The spinless Salpeter equation for two quarks of mass 0.25 GeV in the smeared Cornell potential

In the continuum in three dimensions (ħ = c = 1, r in GeV⁻¹), H = 2√(p² + 0.0625) + V(r), with V = −0.6 erf(0.5r)/r + 0.18r. Bound the lowest level E for ℓ = 0, 1 and 3. Gaps are relative to the kinetic energy, without the rest mass.

Bounds are rounded outwards (lower ones down, upper ones up). Gaps and other percentages come from the printed numbers.

Two local substitutes for the root give lower bounds. One is Herbst's inequality, which in the sector ℓ is |p| ≥ C/r with C = 2Γ(ℓ/2 + 1)²/Γ(ℓ/2 + ½)². It's applied after √(p² + 0.0625) ≥ s|p| + 0.25√(1 − s²) for any s in [0, 1]. The other uses that the square root is operator monotone: for any φ(r), 0.0625 + p² ≥ M = 0.0625 + φ′ + (2ℓ + 2)φ/r − φ², so H ≥ V + 2√M if M ≥ 0. From above, the root lies below each tangent (0.0625 + p² + μ²)/(2μ), which gives a Schrödinger operator, and Ritz's method can take it exactly in momentum space. All bounds are proved in interval arithmetic. Brackets show the gap to the best bound on the other side.

For ℓ = 0, where the kinetic energy is about 0.469 (uncertified):
- With C = 2/π and s = 0.79, V + 1.58C/r ≥ 0.61, with its minimum at r ≈ 2.0, and the mass adds about 0.3066, so E ≥ 0.916 (87%).
- φ = 0.21r e^(−0.2r) gives M = 0.0625 + 0.63e^(−0.2r) − 0.042r e^(−0.2r) − 0.0441r²e^(−0.4r) and E ≥ 1.283 (8.9%), tightest at r ≈ 3.4.
- φ = 0.193r e^(−0.2r) + 0.055r/√(25 + r²) gives M = 0.0625 + 0.579e^(−0.2r) − 0.0386r e^(−0.2r) + 0.165/√(25 + r²) − 0.037249r²e^(−0.4r) − 0.02123r²e^(−0.2r)/√(25 + r²) − 0.003025r²/(25 + r²) − 0.055r²/(25 + r²)^(3/2) and E ≥ 1.290 (7.4%), tightest at r ≈ 2.2.
- The best φ solves a Klein–Gordon problem: a validated node count shows 0.0625 + p² ≥ max(1.296 − V, 0)²/4, so E ≥ 1.296 (6.1%).
- The nonrelativistic tangent μ = 0.25 adds 0.5 to the level of p²/0.25 + V, at most 1.0233, so E ≤ 1.524 (49%).
- The tangent μ = 0.49 adds about 0.6176 to the level of p²/0.49 + V, at most 0.7564, so E ≤ 1.374 (17%).
- The radial function e^(−0.48r) has ⟨V⟩ ≈ 0.3571 and ⟨p²⟩ = 0.2304, so Jensen's inequality would put its kinetic term below 1.0825. Its momentum density, ∝ p²/(p² + 0.2304)⁴, gives about 0.9852, so E ≤ 1.343 (10%).
- Polynomials of 4, 6 and 8 terms times e^(−0.8r) give E ≤ 1.32485, 1.32481 and 1.32481 (1.7 s).
So 1.296 ≤ E ≤ 1.32481, a gap of 6.1%. The last Ritz step gained under 0.1% of that.

For ℓ = 1, where the kinetic energy is about 0.650 (uncertified):
- With C = π/2 and s = 0.88, V + 1.76C/r ≥ 1.2507, with its minimum at r ≈ 3.5, and the mass adds about 0.2375, so E ≥ 1.488 (46%).
- φ = 0.24r e^(−0.2r) gives M = 0.0625 + 1.2e^(−0.2r) − 0.048r e^(−0.2r) − 0.0576r²e^(−0.4r) and E ≥ 1.715 (11%), tightest at r ≈ 4.5.
- φ = 0.19r e^(−0.2r) + 10.29r/(400 + r²) gives M = 0.0625 + 0.95e^(−0.2r) − 0.038r e^(−0.2r) − 0.0361r²e^(−0.4r) + 51.45/(400 + r²) − 3.9102r²e^(−0.2r)/(400 + r²) − 126.4641r²/(400 + r²)² and E ≥ 1.751 (5.2%), tightest at r ≈ 3.9.
- The best φ gives E ≥ 1.768 (2.6%).
- The nonrelativistic tangent μ = 0.25 adds 0.5 to the level of p²/0.25 + V, at most 1.5918, so E ≤ 2.092 (50%).
- The tangent μ = 0.58 adds about 0.6878 to the level of p²/0.58 + V, at most 1.1427, so E ≤ 1.831 (9.7%).
- The radial function r e^(−0.57r) has ⟨V⟩ ≈ 0.6335 and ⟨p²⟩ = 0.3249, so Jensen's inequality would put its kinetic term below 1.2449. Its momentum density, ∝ p⁴/(p² + 0.3249)⁶, gives about 1.1642, so E ≤ 1.798 (4.6%).
- Polynomials of 4, 6 and 8 terms times r e^(−0.8r) give E ≤ 1.78476, 1.78471 and 1.78471 (1.7 s).
So 1.768 ≤ E ≤ 1.78471, a gap of 2.6%. The last Ritz step gained under 0.1% of that.

For ℓ = 3, where the kinetic energy is about 0.928 (uncertified):
- With C = 9π/8 and s = 0.93, V + 1.86C/r ≥ 2.0739, with its minimum at r ≈ 5.8, and the mass adds about 0.1838, so E ≥ 2.257 (23%).
- φ = 6r/(25 + r²) gives M = 0.0625 + 54/(25 + r²) − 48r²/(25 + r²)² and E ≥ 2.368 (11%), tightest at r ≈ 6.3.
- φ = 1.5r/(25 + r²) + 0.147r e^(−0.1r) gives M = 0.0625 + 1.323e^(−0.1r) − 0.0147r e^(−0.1r) − 0.021609r²e^(−0.2r) + 13.5/(25 + r²) − 0.441r²e^(−0.1r)/(25 + r²) − 5.25r²/(25 + r²)² and E ≥ 2.435 (3.5%), tightest at r ≈ 0 and 6.9.
- The best φ gives E ≥ 2.4597 (0.81%).
- The nonrelativistic tangent μ = 0.25 adds 0.5 to the level of p²/0.25 + V, at most 2.48760, so E ≤ 2.9876 (57%).
- The tangent μ = 0.72 adds about 0.80681 to the level of p²/0.72 + V, at most 1.69867, so E ≤ 2.5055 (4.9%).
- The radial function r³ e^(−0.71r) has ⟨V⟩ ≈ 1.03526 and ⟨p²⟩ = 0.5041, so Jensen's inequality would put its kinetic term below 1.50546. Its momentum density, ∝ p⁸/(p² + 0.5041)¹⁰, gives about 1.44205, so E ≤ 2.4774 (1.9%).
- Polynomials of 4, 6 and 8 terms times r³ e^(−r) give E ≤ 2.467261, 2.467244 and 2.467244 (2.0 s).
So 2.4597 ≤ E ≤ 2.467244, a gap of 0.81%. The last Ritz step gained under 0.1% of that.

The step from ℓ = 0 to ℓ = 1 is therefore between 0.443 and 0.489 GeV.